Lower bounds from smaller clusters, for charges (−1, +3, −1, −2) of masses (5, 2, 1, 1) in a plane

Four point charges move in a continuous plane, with H = Σ pᵢ²/2mᵢ + Σᵢ<ⱼ qᵢqⱼ/rᵢⱼ and ħ = 1. Particles 1 to 4 have charges −1, +3, −1, −2 and masses 5, 2, 1, 1. E is the bottom of the spectrum, at zero total momentum. Labels such as 12 name groups of particles. Bound E by splitting H.

Bounds are rounded outwards (lower ones down, upper ones up). Gaps, and percentages of them, come from the printed numbers.

If H is split into pieces, E is at least the sum of their ground energies. An attraction −g/r with kinetic energy νk²/2, where the momentum k is conjugate to the separation, has the ground energy −2g²/ν. An isolated pair has ν = 1/mᵢ + 1/mⱼ:
attracting pairs | g | ν | energy alone
12 | 3 | 0.7 | −180/7
23 | 3 | 1.5 | −12
24 | 6 | 1.5 | −48

Drop the repulsions (13, 14, 34) and divide each particle's kinetic energy equally among its attractions. Rounded down, the pairs get ν₁₂ = 11/30; ν₂₃ = ν₂₄ = 7/6, so E ≥ −2[9/(11/30) + 9/(7/6) + 36/(7/6)] ≥ −126.24. Better, particle 2 gives 0.73 to 12 and 0.27 to 24. Then ν₁₂ = 0.565; ν₂₃ = 1; ν₂₄ = 1.135, and E ≥ −2[9/0.565 + 9/1 + 36/1.135] ≥ −113.30.

At zero total momentum p₁ can be eliminated, and any combination Σcₙpₙ with cⱼ − cᵢ = 1 (and c₁ = 0) is conjugate to the separation of i and j. A semidefinite program picks
k₁₂ = p₂ + 0.53p₃ + 0.708p₄, ν₁₂ = 0.617
k₂₃ = −0.108p₂ + 0.892p₃ − 0.038p₄, ν₂₃ = 1.289
k₂₄ = −0.215p₂ + 0.01p₃ + 0.785p₄, ν₂₄ = 1.44
To three decimals, Σνk² is 0.699p₂² + 1.199p₃² + 1.199p₄² + 0.399p₂·p₃ + 0.398p₂·p₄ + 0.398p₃·p₄, and twice the kinetic energy is 0.7p₂² + 1.2p₃² + 1.2p₄² + 0.4p₂·p₃ + 0.4p₂·p₄ + 0.4p₃·p₄. Unrounded, the latter minus the former is positive semidefinite. So E ≥ −2[9/0.617 + 9/1.289 + 36/1.44] ≥ −93.14.

A triple can also keep part of a repulsion. Each takes a positive part of the kinetic form, which fixes its three ν (rounded here, with their shares of the isolated values; the rest of each is spent in triples that lack that pair). Its energy is at least inf (hφ)/φ for its Hamiltonian h and any φ > 0 (Barta). Here log φ is a polynomial of 255 terms in compactified distances, and Bernstein expansions verify the infimum. With optimized shares:
123: potential −0.51/r₁₂ − 0.99/r₂₃ + 1/r₁₃, with ν₁₂ = 0.1337 (19%), ν₂₃ = 0.4973 (33%), ν₁₃ = 0.2337 (19%). Its pair 23 alone would have −3.942, and the triple is above −4.006.
124: potential −2.49/r₁₂ − 4.68/r₂₄ + 2/r₁₄, with ν₁₂ = 0.5615 (80%), ν₂₄ = 1.1544 (77%), ν₁₄ = 0.8236 (69%). Its pair 24 alone would have −37.95, and the triple is above −44.001.
234: potential −2.01/r₂₃ − 1.32/r₂₄ + 2/r₃₄, with ν₂₃ = 0.8775 (59%), ν₂₄ = 0.3441 (23%), ν₃₄ = 0.7808 (39%). Its pair 24 alone would have −10.13, and the triple is above −10.333.
So E ≥ −4.006 − 44.001 − 10.333 ≥ −58.34.

From above, 200 correlated Gaussians give E ≤ −57.33, in ball arithmetic. Relative to that energy:
pieces | E ≥ | gap | seconds
pairs, equal shares | −126.24 | 120% | –
pairs, tuned shares | −113.30 | 98% | –
pairs, mixed momenta | −93.14 | 62% | 0.03
triples | −58.34 | 1.8% | 120
Thus −58.34 ≤ E ≤ −57.33, from the row for triples. Triples close 97% of the gap that pairs leave.

The rest is uncertified. The triples' own trial energies add up to −57.82, so up to about 51% of their gap comes from bounding them, and the rest from the splitting. With the repulsions dropped, the best triples would give about −91.8. In the Gaussian state the repulsion is 0.303 (13), 16.1 (14) and 0.602 (34), or 47% of the pairs' gap of 35.81. Each triple's mean in that state exceeds its bound. The last column is the loss, relative to |E|, of the best splitting without that triple and its copies.
triple | mean | excess, over all copies | loss without it
123 | −3.765 | 0.241 | 5.5%
124 | −43.629 | 0.372 | 36%
234 | −9.945 | 0.388 | 13%

The relaxations' optimal ⟨1/r⟩, beside the Gaussian state's:
pairs | coupling | pairs' optimum | triples' optimum | Gaussians
12 | −3 | 19.4 | 14 | 14.3
13 | +1 | dropped | 1.7 | 0.303
14 | +2 | dropped | 7.7 | 8.06
23 | −3 | 9.31 | 2.4 | 0.318
24 | −6 | 16.7 | 14 | 14.7
34 | +2 | dropped | 1.7 | 0.301